H₆⁵⁺ as a ladder: a lower bound from the local energy, built term by term

An electron moves around these fixed nuclei, with positions (x, y, z) in bohr:
  1: charge 1 at (1.6, 0.8, 0)
  2: charge 1 at (1.6, −0.8, 0)
  3: charge 1 at (0, 0.8, 0)
  4: charge 1 at (0, −0.8, 0)
  5: charge 1 at (−1.6, 0.8, 0)
  6: charge 1 at (−1.6, −0.8, 0)
E is the ground-state energy. In atomic units, without the constant repulsion between the nuclei, H = −∇²/2 + V, where V is the sum over the nuclei of −(charge)/(distance from the nucleus). Write Δ for ∇².
A variational calculation with many Gaussians gives E ≈ −3.4492 (computed). The task is to prove a lower bound without a basis set.

Terms that are alike share a coefficient, and are written as sums:
  Σ is over all the nuclei
  Σ_A is over nuclei 1, 2, 5 and 6
  Σ_B is over nuclei 3 and 4
  Σ_K is over the pairs (1, 2) and (5, 6), 1.6 apart
  Σ_L is over the pairs (1, 3), (2, 4), (5, 3) and (6, 4), 1.6 apart
  Σ_M is over the pair (3, 4), 1.6 apart
  Σ_N is over the pairs (1, 4), (2, 3), (5, 4) and (6, 3), 2.3 apart
  Σ_U is over the triples (1, 3, 4), (2, 4, 3), (5, 3, 4) and (6, 4, 3)
Inside a sum, a, b and d are the electron's distances from the first, second and third nucleus. So |∇a| = 1 and Δa = 2/a, and c = ∇a·∇b is the cosine of the angle between the directions to the two nuclei. Also r² = x² + y² + z².

The local energy of φ = exp(−S) is
  W = Hφ/φ = V + ΔS/2 − |∇S|²/2.
For any state ψ, integration by parts gives ⟨ψ|H − W|ψ⟩ = ∫|∇ψ − ψ∇φ/φ|²/2 ≥ 0, so E ≥ inf W (Barta's inequality). Here S must be finite inside the region. It may have cusps, but no kink across a surface, which would add a delta function to W. W is concave in the coefficients of S, so optimizing them is a convex problem with one constraint for each configuration, and only a few constraints are active. Adding a multiple of f to S changes W at the rate Δf/2 − ∇S·∇f. It can raise the best bound by at most its coefficient times the sum of these rates, weighted by the active constraints' Lagrange multipliers. Limits are for ε → 0⁺. Where W diverges, the constraint is that its leading coefficient is not negative, and the rates are those of that coefficient. The rates use the printed coefficients. Multipliers and optimized values are only computed. The multipliers add up to 1, apart from those where W diverges, and negligible ones are left out. “Proved” means that W ≥ the bound was verified for all configurations by interval arithmetic on boxes, with 1/r as a coordinate far away, and with each pole bounded through its coefficient. Proved bounds are rounded down, and the gaps and their percentages come from the bounds and E as printed.

Start with S = α Σ_A(a) + β Σ_B(a), a product of orbitals on all the nuclei. W's poles at the nuclei must not be negative, so α ≥ 1 and β ≥ 1. But far away all the ∇a are parallel, so |∇S|² tends to at least 36, and the best bound is only −18. S needs each cusp only near its own nucleus.

Each new term comes from a scan of simple ones, with additive constants sized from the variational calculation. Every candidate in turn is added, with all the coefficients roughly optimized, and one is picked by how close its bound comes to the computed E, with a penalty for a long formula. The other candidates shown are sampled afterwards, favouring those that gain, but leaving out any that beat it or nearly tie. Pairs of the candidates shown are tried too, though some may be skipped. A pair is kept only if it looks clearly better than those tried that include the term picked and have no tiny coefficient. The search also tries dropping a term that it added earlier, or changing any additive constant in it. These tries are reported only when they are adopted.

Round 1. About 190 candidates are tried for a term γf, including these:
  f = Σ_L(a/(1 + b)), Δf = Σ_L(2/(a(1 + b)) − 2a/(b(1 + b)²) − 2c/(1 + b)² + 2a/(1 + b)³).
  f = ln(0.7 Σ_A(exp(−1.2a)) + Σ_B(exp(−1.2a))).
  f = x²y²/(0.3 + r²)³, Δf = 2x²/(0.3 + r²)³ + 2y²/(0.3 + r²)³ − 66x²y²/(0.3 + r²)⁴ + 48r²x²y²/(0.3 + r²)⁵.
  f = Σ_K(ln(0.3 + ab)), Δf = Σ_K(2a/(b(0.3 + ab)) + 2b/(a(0.3 + ab)) + 2c/(0.3 + ab) − a²/(0.3 + ab)² − b²/(0.3 + ab)² − 2abc/(0.3 + ab)²).
  f = y²/(1 + r²)², Δf = 2/(1 + r²)² − 28y²/(1 + r²)³ + 24r²y²/(1 + r²)⁴.
  f = x²/(1 + r²)², Δf = 2/(1 + r²)² − 28x²/(1 + r²)³ + 24r²x²/(1 + r²)⁴.
  f = Σ_M(ln(a + b)), Δf = Σ_M(2/(a(a + b)) + 2/(b(a + b)) − 2(1 + c)/(a + b)²).
With all the coefficients optimized again:
  f | best γ | bound
  Σ_L(a/(1 + b)) | −1.9 | −5.17
  ln(0.7 Σ_A(exp(−1.2a)) + Σ_B(exp(−1.2a))) | −1.1 | −3.54
  x²y²/(0.3 + r²)³ | no gain (meaning under about 1% of what is left to gain)
  Σ_K(ln(0.3 + ab)) | 1.1 | −5.24
  y²/(1 + r²)² | no gain
  x²/(1 + r²)² | no gain
  Σ_M(ln(a + b)) | 2.5 | −8.15
Keep ln(0.7 Σ_A(exp(−1.2a)) + Σ_B(exp(−1.2a))), so that S = α Σ_A(a) + β Σ_B(a) + γ ln(0.7 Σ_A(exp(−1.2a)) + Σ_B(exp(−1.2a))).
With γ = −1.12, β = 0.14 and α = 0.127, E ≥ −3.544 is proved, which leaves a gap of 0.095 to the computed E.
At the optimum, the active constraints are:
  (1) (0.13, 0, 0.62), 1.0 from nuclei 3 and 4: multiplier 0.7
  (2) (0, 1.24, 0), 0.44 from nucleus 3: multiplier 0.16
  (3) (1.86, 0.91, 0), 0.28 from nucleus 1: multiplier 0.14

Round 2. About 180 candidates are tried for a term δf, including these:
  f = ln(2 Σ_A(exp(−a)) + Σ_B(exp(−a))).
  f = Σ_M((a − b)²/(a + b)²), Δf = Σ_M(4(a − b)/(a(a + b)²) − 4(a − b)/(b(a + b)²) + 4(1 − c)/(a + b)² − 4(a − b)²/(a(a + b)³) − 4(a − b)²/(b(a + b)³) + 12(1 + c)(a − b)²/(a + b)⁴).
  f = x²y²/(0.3 + r²)², Δf = 2x²/(0.3 + r²)² + 2y²/(0.3 + r²)² − 44x²y²/(0.3 + r²)³ + 24r²x²y²/(0.3 + r²)⁴.
  f = Σ_M(ln(1 + (a − b)²)), Δf = Σ_M(4(a − b)/(a(1 + (a − b)²)) − 4(a − b)/(b(1 + (a − b)²)) + 4(1 − c)/(1 + (a − b)²) + 8(a − b)²(c − 1)/(1 + (a − b)²)²).
  f = ln(Σ(1/(2 + a))), for which, with m for the sum, ∇m = Σ((−1/(2 + a)²)∇a), Δm = Σ(2/(2 + a)³ − 2/(a(2 + a)²)) and Δf = Δm/m − |∇m|²/m².
With all the coefficients optimized again:
  f | rates at (1), (2), (3) | weighted sum | best δ | bound
  ln(2 Σ_A(exp(−a)) + Σ_B(exp(−a))) | 0.15, 0.24, −0.70 | 0.045 | 0.073 | −3.541
  Σ_M((a − b)²/(a + b)²) | 0.59, 0.078, 0.048 | 0.43 | 0.030 | −3.533
  x²y²/(0.3 + r²)² | 0.034, 0.46, −0.16 | 0.075 | no gain
  Σ_M(ln(1 + (a − b)²)) | 2.5, −1.6, −0.11 | 1.5 | 0.013 | −3.534
  ln(Σ(1/(2 + a))) | 0.00018, 0.088, 0.054 | 0.022 | 1.6 | −3.517
Keep ln(Σ(1/(2 + a))), so that S = α Σ_A(a) + β Σ_B(a) + γ ln(0.7 Σ_A(exp(−1.2a)) + Σ_B(exp(−1.2a))) + δ ln(Σ(1/(2 + a))).
With δ = 1.6, γ = −1.3, β = 0.15 and α = 0.196, E ≥ −3.519 is proved, which leaves a gap of 0.070.

Round 3. About 160 candidates are tried for a term ηf, including these:
  f = Σ_N(a/(3 + b)), Δf = Σ_N(2/(a(3 + b)) − 2a/(b(3 + b)²) − 2c/(3 + b)² + 2a/(3 + b)³).
  f = ln(Σ(exp(−2a))), for which, with m for the sum, ∇m = Σ((−2 exp(−2a))∇a), Δm = Σ((4 − 4/a) exp(−2a)) and Δf = Δm/m − |∇m|²/m².
  f = ln(2 Σ_A(exp(−a)) + Σ_B(exp(−a))).
  f = x²/√(3 + r²), Δf = −7x²/((3 + r²)√(3 + r²)) + 3r²x²/((3 + r²)²√(3 + r²)) + 2/√(3 + r²).
  f = Σ_M(ln(a² + b²)), Δf = Σ_M(12/(a² + b²) − 4a²/(a² + b²)² − 4b²/(a² + b²)² − 8abc/(a² + b²)²).
With all the coefficients optimized again:
  f | best η | bound
  Σ_N(a/(3 + b)) | 0.058 | −3.510
  ln(Σ(exp(−2a))) | 0.16 | −3.495
  ln(2 Σ_A(exp(−a)) + Σ_B(exp(−a))) | −0.081 | −3.514
  x²/√(3 + r²) | −0.0088 | −3.514
  Σ_M(ln(a² + b²)) | 0.010 | −3.512
Keep ln(Σ(exp(−2a))), so that S = α Σ_A(a) + β Σ_B(a) + γ ln(0.7 Σ_A(exp(−1.2a)) + Σ_B(exp(−1.2a))) + δ ln(Σ(1/(2 + a))) + η ln(Σ(exp(−2a))).
With η = 0.16, δ = 1.66, γ = −1.69, β = 0.11 and α = 0.179, E ≥ −3.497 is proved, which leaves a gap of 0.048.
At the optimum, the active constraints are:
  (1) (0, 0.3, 0.6), 0.78 from nucleus 3: multiplier 0.82
  (2) (1.87, 0.92, 0), 0.30 from nucleus 1: multiplier 0.16
  (3) (1/ε, 0.2/ε, 0), far away: multiplier 0.02
  (4) (1.6 + ε, 0.8, 0), on nucleus 1: εW → α − 0.808γ − 0.15δ − 1.83η − 1 (to three digits), multiplier 0.074

Round 4. About 160 candidates are tried for a term ζf, including these:
  f = Σ_K(ab/(a + b)), Δf = Σ_K(2a/(b(a + b)) + 2b/(a(a + b)) + 2c/(a + b) − 2a(2 + c)/(a + b)² − 2b(2 + c)/(a + b)² + 4ab(1 + c)/(a + b)³).
  f = Σ_N((a − b)⁴), Δf = Σ_N(8(a − b)³/a − 8(a − b)³/b + 24(1 − c)(a − b)²).
  f = Σ_B(√(3 + a²)), Δf = Σ_B(3/√(3 + a²) − a²/((3 + a²)√(3 + a²))).
  f = Σ_L((a − b)³), Δf = Σ_L(−6a²/b + 30a + 6b²/a − 30b − 12ac + 12bc).
  f = Σ_L(ln(3 + ab)), Δf = Σ_L(2a/(b(3 + ab)) + 2b/(a(3 + ab)) + 2c/(3 + ab) − a²/(3 + ab)² − b²/(3 + ab)² − 2abc/(3 + ab)²).
  f = Σ_U(ln(a² + b² + d²)).
One more from the sample is left out, because its weighted sum of rates is unreliable.
With all the coefficients optimized again:
  f | rates at (1), (2), (3), (4) | weighted sum | best ζ | bound
  Σ_K(ab/(a + b)) | 0.094, −0.097, −2.6, 1.0 | 0.084 | 0.063 | −3.493
  Σ_N((a − b)⁴) | 44, −140, 0, −46 | 10 | no gain
  Σ_B(√(3 + a²)) | 0.71, −2.1, −5.3, 0 | 0.14 | 0.13 | −3.483
  Σ_L((a − b)³) | 8.3, 18, 0, 7.7 | 10 | 0.0019 | −3.479
  Σ_L(ln(3 + ab)) | 0.59, −1.6, 0, 0.53 | 0.27 | 0.16 | −3.483
  Σ_U(ln(a² + b² + d²)) | 1.8, −4.8, 0, 0 | 0.71 | 0.0018 | −3.495
Keep Σ_L((a − b)³), so that S = α Σ_A(a) + β Σ_B(a) + γ ln(0.7 Σ_A(exp(−1.2a)) + Σ_B(exp(−1.2a))) + δ ln(Σ(1/(2 + a))) + η ln(Σ(exp(−2a))) + ζ Σ_L((a − b)³).
With ζ = 0.002, η = 0.18, δ = 1.68, γ = −1.745, β = 0.1292 and α = 0.161, E ≥ −3.48 is proved, which leaves a gap of 0.031.
At the optimum, the active constraints are:
  (1) (0, 0.45, 0.82), 0.89 from nucleus 3: multiplier 0.634
  (2) (1.03, 0.28, 0.26), 0.81 from nucleus 1: multiplier 0.27
  (3) (1.91, 0.94, 0), 0.34 from nucleus 1: multiplier 0.09
  (4) (1/ε, 0.2/ε, 0), far away: multiplier 0.006
  (5) (ε, 0.8, 0), on nucleus 3: εW → β − 0.831γ − 0.139δ − 1.75η − 15.4ζ − 1 (to three digits), multiplier 0.31

Round 5. About 150 candidates are tried for a term κf, including these:
  f = Σ_A(ln(0.3 + a)), Δf = Σ_A(2/(a(0.3 + a)) − 1/(0.3 + a)²).
  f = Σ_M(ln(3 + ab)), Δf = Σ_M(2a/(b(3 + ab)) + 2b/(a(3 + ab)) + 2c/(3 + ab) − a²/(3 + ab)² − b²/(3 + ab)² − 2abc/(3 + ab)²).
  f = Σ_B(1/(1 + a²)), Δf = Σ_B(8a²/(1 + a²)³ − 6/(1 + a²)²).
  f = Σ_M(ln(0.3 + ab)), Δf = Σ_M(2a/(b(0.3 + ab)) + 2b/(a(0.3 + ab)) + 2c/(0.3 + ab) − a²/(0.3 + ab)² − b²/(0.3 + ab)² − 2abc/(0.3 + ab)²).
With all the coefficients optimized again:
  f | rates at (1), (2), (3), (4), (5) | weighted sum | best κ | bound
  Σ_A(ln(0.3 + a)) | −0.52, 1.1, −1.0, 0, 0 | −0.12 | no gain
  Σ_M(ln(3 + ab)) | −0.11, 0.096, −0.84, 0, 0.53 | 0.045 | 0.055 | −3.4765
  Σ_B(1/(1 + a²)) | 0.48, 0.23, 0.50, 0, 0 | 0.41 | 0.021 | −3.4736
  Σ_M(ln(0.3 + ab)) | −0.69, −0.090, −1.4, 0, 5.3 | 1.1 | 0.012 | −3.4733
Keep Σ_M(ln(0.3 + ab)), so that S = α Σ_A(a) + β Σ_B(a) + γ ln(0.7 Σ_A(exp(−1.2a)) + Σ_B(exp(−1.2a))) + δ ln(Σ(1/(2 + a))) + η ln(Σ(exp(−2a))) + ζ Σ_L((a − b)³) + κ Σ_M(ln(0.3 + ab)).
With κ = 0.01, ζ = 0.003, η = 0.185, δ = 1.67, γ = −1.75, β = 0.109 and α = 0.172, E ≥ −3.475 is proved, which leaves a gap of 0.026.

In all, S = 0.172 Σ_A(a) + 0.109 Σ_B(a) − 1.75 ln(0.7 Σ_A(exp(−1.2a)) + Σ_B(exp(−1.2a))) + 1.67 ln(Σ(1/(2 + a))) + 0.185 ln(Σ(exp(−2a))) + 0.003 Σ_L((a − b)³) + 0.01 Σ_M(ln(0.3 + ab))
gives E ≥ −3.475. The gap is 0.75% of the binding energy, −E.